The ground-state spin of Mn₁₃ as a polyhedron of 4 triangles, 3 quadrilaterals and 3 hexagons

All 13 sites are Mn²⁺ (s = 5/2). H = Σ J Sᵢ·Sⱼ over 21 bonds (model values, cm⁻¹):
J = 6 on 1–3, 1–12, 2–8, 3–4, 4–5, 5–6, 6–11, 7–8, 8–9, 10–11, 10–13, 12–13
J = 2 on 1–2, 2–3, 4–11, 4–12, 5–7, 6–7, 9–10, 9–13, 11–12
Without diagonalizing, which total spin from 1/2 to 65/2 has the least energy E(S)? M is the total Sᶻ.

Bounds are rounded outwards (lower ones down, upper ones up). Differences and the percentage come from the printed bounds.

Lieb–Mattis fails on the loop 1–2–3–1, with its 3 antiferromagnetic bonds. A best collinear state turns 3, 5, 6, 8, 10, 12 down and frustrates 1–2, 4–11, 5–6, 9–13, for an energy −562.5 + 2×75 = −412.5 and |M| = 5/2. A matrix-product state certifies E(7/2) ≤ −524.68. Any sector with a lower bound above that is out.

Split H − 29M into solvable pieces, whose minima add up to a lower bound. S(A) sums the spins on the sites A, and a ⊗ b → c gives the sizes of two spins and of their sum. M′ is a piece's own M:
  4 S₁·S₃ − 8M′ is least at 5/2 ⊗ 5/2 → 1: 4×(−7.75) − 8×1 = −39; likewise S₅·S₆ and S₁₀·S₁₃
  6 S₁·S₁₂ − 12M′ is least at 5/2 ⊗ 5/2 → 1: 6×(−7.75) − 12×1 = −58.5; likewise S₃·S₄, S₄·S₅, S₆·S₁₁, S₁₀·S₁₁ and S₁₂·S₁₃
  2.6 S₈·S(2,7) − 9M′ is least at 5/2 ⊗ 5 → 5/2: 2.6×(−15) − 9×(5/2) = −61.5; likewise S₈·S(2,9) and S₈·S(7,9)
  0.8 S₈·S(2,7,9) − 2M′ is least at 5/2 ⊗ 15/2 → 5: 0.8×(−21.25) − 2×5 = −27
  S(1,2,3)² − 9M′ is least at spin 7/2: 15.75 − 9×(7/2) = −15.75; likewise S(5,6,7)² and S(9,10,13)²
  S(4,11,12)² − 5M′ is least at spin 3/2: 3.75 − 5×(3/2) = −3.75
Bonds in several pieces get their full J: 4 + 2 = 6 on 1–3; 2×2.6 + 0.8 = 6 on 2–8 (and bonds equivalent by symmetry). The pieces' fields total 12 + 9 + 8 = 29 on 1, 3, 5, 6, 10, 13; 3×9 + 2 = 29 on 2, 7, 8, 9; 2×12 + 5 = 29 on 4, 11, 12. Subtract the squares' s(s+1) terms, 105. The sum is −3×39 − 6×58.5 − 3×61.5 − 27 − 3×15.75 − 3.75 − 105 = −835.5, so at M = S, E(S) ≥ −835.5 + 29S. That reaches −524.68 at S ≈ 10.72, and excludes S ≥ 23/2.

A moment bound minimizes ⟨H⟩ requiring only ⟨O†O⟩ ≥ 0 for spin polynomials O of a given degree (at degree 3, scalars and vectors on connected sites), and that S² acts as S(S+1) in the moments used. Optimality adds two facts about a sector's lowest state: ⟨[H, Sᵢ·Sⱼ×Sₖ]⟩ = 0, and ⟨[O, [H, O]]⟩ ≥ 0 for O = Σ c Sᵢ·Sⱼ. Certified bounds on E(S) (costs are for S = 7/2), with a dash where one wasn't run:
S | multiplets | degree 1 (17 moments, <0.1 s) ≥ | degree 2 (566, 0.8 s) ≥ | + optimality (566, 1 s) ≥ | + degree 3 (2476, 9 s) ≥ | trial ≤
1/2 | 2.1×10⁷ | −622.50 | −517.54 | – | – | –
3/2 | 4.0×10⁷ | −630.36 | −524.75 | −523.38 | – | –
5/2 | 5.6×10⁷ | −634.97 | −529.06 | −528.05 | −524.80 | −520.82
7/2 | 6.9×10⁷ | −636.75 | −530.66 | −529.88 | −527.05 | −524.68
9/2 | 7.7×10⁷ | −635.76 | −529.52 | −528.90 | −526.32 | −524.48
11/2 | 8.1×10⁷ | −632.04 | −524.98 | −524.41 | – | –
13/2 | 8.0×10⁷ | −625.61 | −517.18 | – | – | –
15/2 | 7.6×10⁷ | −616.46 | −506.75 | – | – | –
17/2 | 6.9×10⁷ | −604.61 | −493.56 | – | – | –
19/2 | 6.1×10⁷ | −590.06 | −477.40 | – | – | –
21/2 | 5.1×10⁷ | −572.80 | −458.28 | – | – | –
The spins not listed are already excluded.

Degree 1 removes none; degree 2 removes S = 1/2 and 13/2 to 21/2; optimality removes S = 3/2 and 11/2; degree 3 removes none. E(7/2) is enclosed to 2.37 cm⁻¹ (0.45% of 524.68). The bounds don't decide among S = 5/2, 7/2 and 9/2. The trial energy for S = 9/2 is 0.2 cm⁻¹ above that for 7/2, and E(9/2) is enclosed to 1.84.

Uncertified mean ⟨Sᶻᵢ⟩ at M = S = 7/2 in the last relaxation (trial state in brackets): −0.29 (−0.28) on {1,3,5,6,10,13}, 2.19 (2.18) on {2,7,9}, 0.21 (0.20) on {4,11,12}, −1.94 (−1.94) on {8}. Over all sites they add up to M, apart from rounding.